A one-dimensional cluster A₂BC with contact forces

The real line holds two bosons A of mass 5, one particle B of mass 3 and one particle C of mass 1. H = Σpᵢ²/2mᵢ + Σgᵢⱼδ(xᵢ − xⱼ) over six pairs (ħ = 1), where g(AA) = −1, g(AB) = −1, g(AC) = −3 and g(BC) = 0. Is A₂BC stable, and where is the bottom E of its spectrum?

Decimal bounds, including those on the margin of stability, are rounded outwards (lower ones down, upper ones up). Percentages come from the printed bounds.

A pair of reduced mass μ has the cusp exp(−κ|x|), with κ = −μg: κ(AA) = 1 × 5/2 = 5/2, κ(AB) = 1 × 15/8 = 15/8, κ(AC) = 3 × 5/6 = 5/2 and κ(BC) = 0 × 3/4 = 0. So A₂ is bound at −½ × 5/2 × 1 = −5/4, AB is bound at −½ × 15/8 × 1 = −15/16 and AC is bound at −½ × 5/2 × 3 = −15/4.

Hall–Post: the internal kinetic energy is the sum of the pairs' relative ones with weights (mᵢ + mⱼ)/14, and each weight divides that pair's energy. That gives E ≥ −(5/4)/(5/7) − 2 × (15/16)/(4/7) − 2 × (15/4)/(3/7) = −721/32 ≥ −22.5313.

Barta: E is at least the least Hψ/ψ of any positive ψ. The product ψ of the six cusps cancels every δ, and decays in each gap at the rate a = Σκ of the pairs spanning it. With vᵢ = −∂ᵢ ln ψ/mᵢ, the six orderings up to reflection have
ordering | a | v | Hψ/ψ = −Σ½mv² | probability
AABC | 55/8, 35/4, 5 | −11/8, −3/8, 5/4, 5 | −605/128 − 45/128 − 75/32 − 25/2 = −1275/64 | 121/1036
AACB | 55/8, 35/4, 15/4 | −11/8, −3/8, 5, 5/4 | −605/128 − 45/128 − 25/2 − 75/32 = −1275/64 | 121/777
ABAC | 55/8, 55/8, 5 | −11/8, 0, 3/8, 5 | −605/128 − 45/128 − 25/2 = −1125/64 | 11/74
ABCA | 55/8, 55/8, 55/8 | −11/8, 0, 0, 11/8 | −605/128 − 605/128 = −605/64 | 4/37
ACAB | 55/8, 55/8, 15/4 | −11/8, 0, 5/8, 5/4 | −605/128 − 125/128 − 75/32 = −515/64 | 22/111
BAAC | 15/4, 55/8, 5 | −5/4, −5/8, 3/8, 5 | −75/32 − 125/128 − 45/128 − 25/2 = −1035/64 | 121/444
The least value, in AABC and AACB, proves E ≥ −1275/64 ≥ −19.9219. The probabilities go as 1/Πa, and averaging gives E ≤ −53515/3552 ≤ −15.0661.

The v need not be a gradient. Squaring ∂ᵢ + mᵢvᵢ proves E ≥ −max Σ½mv² whenever the separation speeds of two neighbours, before and after their exchange, add up to at least −2g: 2 for AA, 2 for AB, 6 for AC and 0 for BC. The optimum rounds to this, with v reversed and negated in mirror images.
ordering | v | Σ½mv²
AABC | −1.28, −0.28, 1.14, 4.31 | 15.52945
AACB | −1.28, −0.28, 4.31, 1.14 | 15.52945
ABAC | −1.37, −0.07, 0.51, 4.51 | 15.5199
ABCA | −1.68, −0.17, −0.17, 1.83 | 15.48605
ACAB | −1.91, −0.35, 1.06, 1.55 | 15.59425
BAAC | −1.3, −0.6, 0.4, 4.84 | 15.5478
In BAAC, for instance, BA has 0.7 + 1.3 = 2 with ABAC, AA has 2 × 1 = 2 and AC has 4.44 + 1.56 = 6 with BACA. Hence E ≥ −15.59425.

For an upper bound, let the rate in a gap depend freely on the two groups that it separates: a = 7.4 for A–ABC, 4 for B–A₂C, 4.7 for C–A₂B, 8.4 for A₂–BC and 7.6 for AB–AC.
ordering | probability | v | Σ½mv² | contacts Σga
AABC | 0.1365 | −1.48, −0.2, 37/30, 4.7 | 18.90 | −7.4 − 8.4 = −15.8
AACB | 0.1604 | −1.48, −0.2, 4.4, 4/3 | 17.92 | −7.4 − 25.2 = −32.6
ABAC | 0.1509 | −1.48, −1/15, 0.58, 4.7 | 17.37 | −7.4 − 7.6 − 14.1 = −29.1
ABCA | 0.0958 | −1.48, −1/15, 0.2, 1.48 | 10.98 | −7.4 − 22.2 = −29.6
ACAB | 0.1773 | −1.48, −0.2, 0.72, 4/3 | 9.459 | −22.2 − 22.8 − 4 = −49
BAAC | 0.2791 | −4/3, −0.72, 0.58, 4.7 | 15.85 | −4 − 7.6 − 14.1 = −25.7
The unrounded entries give E ≤ −15.2445, and sums of 3, 8 and 24 such functions, with identical particles told apart and then symmetrized, give −15.2711, −15.3213 and −15.3292 (0.99 s).

Against E ≤ −15.3292, relative gaps are 47% for Hall–Post, 30% for Barta and 1.4% for the unrounded v, whose bound is −15.5390 (10 ms). Uncertified, the optimum's multipliers (and the trial state) give probability 0.285 (0.278) to BAAC, 0.144 (0.172) to ACAB and 0.184 (0.167) to AACB, the trial state's three likeliest orderings, while ⟨δ⟩ is 4.06 (4.26) for AA, 2.91 (2.95) for AB, 3.53 (3.42) for AC and 1.98 (1.98) for BC.

The same bound on the fragments gives thresholds of at least −12.3037 for B + A₂C, at least −4.7365 for A + ABC, −75/16 for AB + AC, at least −4.1595 for C + A₂B and −5/4 for A₂ + BC. So A₂BC is stable, by at least 3.0255, or about 20% of |E|.